The Hartree–Fock weight in NSe⁺, from energy moments

NSe⁺ has a bond of 1.58 Å, with z pointing from N to Se. Ĥ is the Coulomb Hamiltonian of 10 electrons (30 more are frozen) in 8 orbitals: 8σ² 9σ² 10σ² 4π⁴ of Hartree–Fock (RHF) in cc-pVTZ, and the 3 virtual combinations closest to the STO-3G space. Its rounded integrals define a finite-basis problem, not the continuum one. Energies are in mEh, with totals counted from E(RHF) = −2453.940 Eh. The Fock levels are 8σ −1512 (60% on N), 9σ −1079 (63% on Se), 10σ −835 (64% on N), 4π −776 (55% on Se), 5π −227 (55% on N) and 11σ 112 (61% on Se). Percentages are uncertified weights of orbitals on atoms and, below, of vectors in excitations i → a of the RHF determinant (only the largest are listed).

ψ is the lowest of 328 ¹A₁ states (in C₂v), with energy E₀. Bound w = |⟨Φ|ψ⟩|², for the RHF determinant Φ, from its Lanczos coefficients a_k (diagonal) and b_k, which encode its energy moments, and a sharp floor under the second level. Bounds are rounded outwards. Widths are taken from the printed bounds; other table entries, intermediate steps and diagnostics use unrounded values.

As exceptions, (V/D)², the share of the variance and the share of the slack come from the printed numbers.

The second ¹A₁ level (93% 4π → 5π), rounded down, is β = 101. A verified Cholesky factorization of Ĥ − β plus a rank-one term proves that only ψ lies below it (this step needs the whole matrix, and is not timed below). So w is Φ's whole weight below 101. These are the heaviest excitations in ψ, each with the norm V and mean energy D of its part of ĤΦ, and the first-order weight (V/D)² (all uncertified):
excitation | coupling V | energy D | (V/D)² | weight in ψ
4π² → 5π² | 296 | 955 | 0.096 | 0.078
10σ 4π → 5π 11σ | 233 | 1247 | 0.035 | 0.015
8σ 4π → 5π 11σ | 168 | 1805 | 0.0087 | 0.0055
9σ² → 5π² | 94 | 1122 | 0.0070 | 0.0046
4π⁴ → 5π⁴ | 0 | – | 0 | 0.0027

Their V² make up 84% of the variance, b₁² = 461.89². With a₁ = 0, Cantelli's inequality gives w ≥ 101²/(101² + 461.89²) ≈ 0.045. Next, a₂ = 1646.66, so the Ritz values are 823.33 ∓ √(823.33² + 461.89²) = −120.71 and 1767.37. As E₀ is below the first, averaging (Ĥ − 1767.37)² in Φ gives w ≤ (461.89² + 1767.37²)/1888.08² ≈ 0.937 (Gauss). For the other side, the pivots of the Lanczos matrix minus β start from d₁ = −101, with d₂ = 1646.66 − 101 + 461.89²/101 = 3658.0. Closing the chain with a* = β + b₂²/d₂ = 101 + 844.03²/3658.0 = 295.7 makes β an eigenvalue, with the levels −292.7, 101 and 2134.1 (Gauss–Radau) and the lowest eigenvector (1, −0.6337, 0.9090). No spectrum with these moments has less weight below β (Chebyshev–Markov–Stieltjes), so w ≥ 1/(1 + 0.6337² + 0.9090²) ≈ 0.448.

Repeating this for 10 steps (0.8 ms to find a_k and b_k), the lowest levels also enclose E₀ (Lehmann, Ritz). The last column uses the uncertified w = 0.8769:
k | a_k | b_k | d_k | a* | E₀ ≥ | E₀ ≤ | w ≥ | w ≤ | width/(1 − w)
1 | 0 | 462 | −101 | −2011 | −2112.4 | 0 | 0.045 | 1 | 7.8
2 | 1647 | 844 | 3658 | 296 | −292.8 | −120.7 | 0.448 | 0.937 | 4.0
3 | 2389 | 1066 | 2093 | 644 | −175.4 | −141.5 | 0.744 | 0.906 | 1.3
4 | 2433 | 1245 | 1790 | 967 | −156.9 | −146.7 | 0.832 | 0.893 | 0.50
5 | 2547 | 1228 | 1580 | 1055 | −152.3 | −148.7 | 0.860 | 0.886 | 0.21
6 | 2341 | 1095 | 1287 | 1033 | −151.0 | −149.6 | 0.870 | 0.882 | 0.097
7 | 2243 | 1129 | 1210 | 1154 | −150.50 | −150.00 | 0.8736 | 0.8787 | 0.041
8 | 2610 | 1145 | 1455 | 1001 | −150.32 | −150.14 | 0.8754 | 0.8776 | 0.018
9 | 2371 | 1022 | 1370 | 863 | −150.248 | −150.189 | 0.87631 | 0.87709 | 0.0063
10 | 2648 | 1075 | 1785 | 749 | −150.218 | −150.201 | 0.87672 | 0.87696 | 0.0019

At k = 3, 82% of the slack is in the lower bound, whose spectrum puts 0.18 at 101. The true second level has no weight, and the heaviest excited levels have 0.019 at 221 (70% 4π² → 5π²), 0.0069 at 605 (26% 4π² → 5π²) and 0.013 at 1184 (18% 10σ 4π → 5π 11σ), uncertified. Lowering β to −25 or −100 would leave w ≥ 0.486 or 0.102. Knowing E₀ = −150.21 would give Eckart's w ≥ 101/251.21 ≈ 0.402, and Gordon's w ≤ 1/(1 + (150.21/461.89)²) ≈ 0.905, and then [0.801, 0.888] at k = 2, [0.858, 0.882] at k = 3 and [0.8708, 0.8788] at k = 4.

Varying N–Se, with new orbitals each time:
N–Se | b₁ | a₂ | b₂ | β | w ≥ (Cantelli) | w at k = 2 | w later | heaviest excitation
1.40 Å | 431 | 1767 | 851 | 197 | 0.172 | [0.641, 0.950] | [0.9102, 0.9141] at k = 6 | 5.6% 4π² → 5π²
1.58 Å | 462 | 1647 | 844 | 101 | 0.045 | [0.448, 0.937] | [0.8736, 0.8787] at k = 7 | 7.8% 4π² → 5π²
1.80 Å | 492 | 1512 | 857 | −1 | none | [0.196, 0.919] | [0.8042, 0.8087] at k = 9 | 12% 4π² → 5π²
2.10 Å | 495 | 1342 | 903 | −110 | none | [0.011, 0.903] | [0.5879, 0.5920] at k = 12 | 16% 4π² → 5π²
2.50 Å | 339 | 1024 | 805 | −183 | none | [0, 0.917] | [0.0988, 0.1017] at k = 15 | 27% 10σ 4π → 5π 11σ

So w falls at each step from 1.40 Å to 2.50 Å.